Hydrogen in a spherical cavity with a screening cloud and a Robin wall: Temple and Lehmann bounds

In atomic units, H = −½∇² − 1/r + 1 − (4/27)r² acts in the 3D continuum region r < 1.5, with ∂ψ/∂r = 0.25ψ at r = 1.5. The terms after the first two are the potential of a uniform cloud of charge −1 that fills the ball. Enclose E, the lowest level with ℓ = 1. Levels are counted within that sector.

Bounds, including intermediate ones, are rounded outwards (lower ones down, upper ones up). Gaps come from the printed numbers.

If E < ρ ≤ E₂, the second level, then (H − E)(H − ρ) ≥ 0. That gives Temple's E ≥ ⟨H⟩ − variance/(ρ − ⟨H⟩) whenever ⟨H⟩ < ρ. A polynomial with one node whose local energy Hψ/ψ is proved to exceed 7.1 shows that E₂ does too. Take ρ = 7.1.

Put r = 1.5x and write the radial function as r f(x). On 0 < x < 1,
  Hf = [−2x f″ − 8f′ − (6 − 9x + 3x³)f]/(9x).
The measure is x⁴ dx, and f needs f′(1) = −(5/8)f(1). The first three basis functions are
  f₁ = 13 − 5x,  Hf₁ = −(38/9)/x + 49/3 − 5x − (13/3)x² + (5/3)x³
  f₂ = 21x − 13x²,  Hf₂ = −(56/3)/x + 134/9 + (89/3)x − 13x² − 7x³ + (13/3)x⁴
  f₃ = 29x² − 21x³,  Hf₃ = −580/9 + (194/3)x + 43x² − 21x³ − (29/3)x⁴ + 7x⁵
i, j | ⟨fᵢ, fⱼ⟩ | ⟨fᵢ, Hfⱼ⟩ | ⟨Hfᵢ, Hfⱼ⟩
1, 1 | 1649/105 | 32269/3780 | 443539/93555
1, 2 | 811/56 | 4309/540 | 186139/35640
2, 2 | 487/36 | 30127/3465 | 5493547/374220
1, 3 | 1115/84 | 10961/1485 | 21473/4212
2, 3 | 4513/360 | 49963/5544 | 203940437/9729720
3, 3 | 5809/495 | 1837399/180180 | 87279341/2432430

Alone, f₁ has ⟨H⟩ = 32269/59364 ≈ 0.543579 and variance 0.006402. Subtracting 0.006402/6.556 ≈ 0.000977 gives E ≥ 0.542602.
The 2×2 secular equation ε² − 7.69181ε + 3.88138 ≈ 0 has roots 0.54294 and 7.1489 (rounded up), so E ≤ 0.54294. Lehmann's vector, which maximizes the Temple bound, is near
  f = 9f₁ − f₂ = 117 − 66x + 13x²,
  Hf = −(58/3)/x + 1189/9 − (224/3)x − 26x² + 22x³ − (13/3)x⁴,
with ⟨H⟩ ≈ 0.543000 and variance 0.002425. Subtracting 0.002425/6.557 ≈ 0.000370 gives E ≥ 0.542630.
The 3×3 secular equation ε³ − 26.07599ε² + 145.2865ε − 71.34245 ≈ 0 has roots 0.54284, 7.1489 and 18.385 (rounded up), so E ≤ 0.54284. Lehmann's vector is near
  f = 116f₁ − 26f₂ + 9f₃ = 1508 − 1126x + 599x² − 189x³,
  Hf = −(40/9)/x + 8348/9 − (2308/3)x + (667/3)x² + (559/3)x³ − (599/3)x⁴ + 63x⁵,
with ⟨H⟩ ≈ 0.5428441 and variance 7.626e-5. Subtracting 7.626e-5/6.557 ≈ 0.0000116 gives E ≥ 0.5428325.

The gap is given relative to Δ = E₂ − E ≈ 6.56:
functions | Ritz upper | Temple with Ritz's vector | Lehmann lower | gap/Δ | seconds
1 | 0.54358 | 0.54260 | 0.54260 | 1.5e-4 | 0.002
2 | 0.54294 | 0.54263 | 0.54263 | 4.7e-5 | 0.003
3 | 0.54283268 | 0.54283194 | 0.54283252 | 2.4e-8 | 0.004

Local-energy bounds on the lowest level at four values of ℓ:
ℓ | lower | upper
0 | −0.4816 | −0.4815
1 | 0.5428 | 0.5429
2 | 2.0448 | 2.0449
3 | 4.0619 | 4.0620
So E lies above the lowest level of ℓ = 0, and below every level of ℓ = 2 and 3.